A quadrilateral in the magnetic field B = 5

The vertices are (0, 0), (2, 1), (4, 3) and (0, 2). Bound the lowest eigenvalue λ₁ of the continuum (−i∇ − A)², with curl A = B and hard walls.

Bounds, including that on |A|, are rounded outwards (lower ones down, upper ones up). Percentages come from the printed bounds.

The flux is 5×5/2π = 3.98 quanta. Take A = B(0.2x − 0.7y + 0.8, 0.3x − 0.2y).

corner | A/B | squared
(0, 0) | (0.8, 0) | 0.64
(2, 1) | (0.5, 0.4) | 0.41
(4, 3) | (−0.5, 0.6) | 0.61
(0, 2) | (−0.6, −0.4) | 0.52

So |A| ≤ 0.8B, and by the triangle inequality no √λₙ moves faster than 0.8 per unit of B. If the bound so carried for level n exceeds Ritz value n − 1, Lehmann–Goerisch restores tight lower bounds below n. Each step thus spends at least one level. At B = 0, where Lehmann–Goerisch starts the chain from Liu's bound on a higher level, 5.4029 ≤ λ₁ ≤ 5.4031. Each row carries one bound to the next field, checks it against the Ritz value below it, and encloses λ₁ there.

at the old B | new B | carried bound | Ritz | λ₁
λ₃₂ ≥ 99.18 | 0.05 | (√99.18 − 0.04)² ≥ 98.38 | λ₃₁ ≤ 97.18 | 5.403 to 5.404
λ₂₅ ≥ 80.98 | 0.1 | (√80.98 − 0.04)² ≥ 80.26 | λ₂₄ ≤ 76.82 | 5.403 to 5.404
λ₂₃ ≥ 75.24 | 0.15 | (√75.24 − 0.04)² ≥ 74.54 | λ₂₂ ≤ 70.98 | 5.404 to 5.405
λ₂₁ ≥ 68.95 | 0.25 | (√68.95 − 0.08)² ≥ 67.62 | λ₂₀ ≤ 65.20 | 5.406 to 5.407
λ₁₉ ≥ 63.78 | 0.4 | (√63.78 − 0.12)² ≥ 61.87 | λ₁₈ ≤ 59.58 | 5.412 to 5.413
λ₁₇ ≥ 58.16 | 0.65 | (√58.16 − 0.2)² ≥ 55.14 | λ₁₆ ≤ 53.75 | 5.427 to 5.428
λ₁₅ ≥ 52.55 | 0.9 | (√52.55 − 0.2)² ≥ 49.69 | λ₁₄ ≤ 48.76 | 5.450 to 5.451
λ₁₄ ≥ 48.54 | 1.25 | (√48.54 − 0.28)² ≥ 44.71 | λ₁₃ ≤ 44.09 | 5.493 to 5.495
λ₁₂ ≥ 42.85 | 1.55 | (√42.85 − 0.24)² ≥ 39.76 | λ₁₁ ≤ 39.42 | 5.542 to 5.543
λ₁₁ ≥ 39.16 | 1.85 | (√39.16 − 0.24)² ≥ 36.21 | λ₁₀ ≤ 35.65 | 5.601 to 5.602
λ₁₀ ≥ 35.56 | 1.95 | (√35.56 − 0.08)² ≥ 34.61 | λ₉ ≤ 34.30 | 5.623 to 5.624
λ₉ ≥ 34.15 | 2.3 | (√34.15 − 0.28)² ≥ 30.95 | λ₈ ≤ 30.66 | 5.709 to 5.710
λ₈ ≥ 30.56 | 2.75 | (√30.56 − 0.36)² ≥ 26.70 | λ₇ ≤ 26.40 | 5.839 to 5.840
λ₇ ≥ 26.33 | 3.05 | (√26.33 − 0.24)² ≥ 23.92 | λ₆ ≤ 23.67 | 5.938 to 5.939
λ₆ ≥ 23.62 | 3.5 | (√23.62 − 0.36)² ≥ 20.25 | λ₅ ≤ 20.09 | 6.104 to 6.105
λ₅ ≥ 20.06 | 3.8 | (√20.06 − 0.24)² ≥ 17.96 | λ₄ ≤ 17.78 | 6.226 to 6.227
λ₄ ≥ 17.74 | 4.5 | (√17.74 − 0.56)² ≥ 13.33 | λ₃ ≤ 13.25 | 6.547 to 6.548
λ₃ ≥ 13.23 | 5 | (√13.23 − 0.4)² ≥ 10.48 | λ₂ ≤ 9.498 | 6.80507 to 6.80523

After 18 steps with 551 quintic functions (7.4 s), 6.80507 ≤ λ₁ ≤ 6.80523, a width of 0.011% of the magnetic shift, which is about 6.80523 − 5.4029 = 1.40233. Also 9.496 ≤ λ₂ ≤ 9.498. The Landau bound λ₁ ≥ B reaches 73% of λ₁, and the diamagnetic bound, which is the field-free 5.4029, reaches 79%. Uncertified, the field-free state has the position covariance C ≈ [0.212, 0.063; 0.063, 0.111], so its shift B² det C/tr C ≈ 1.51 in the best linear gauge is 1.08 times the true one.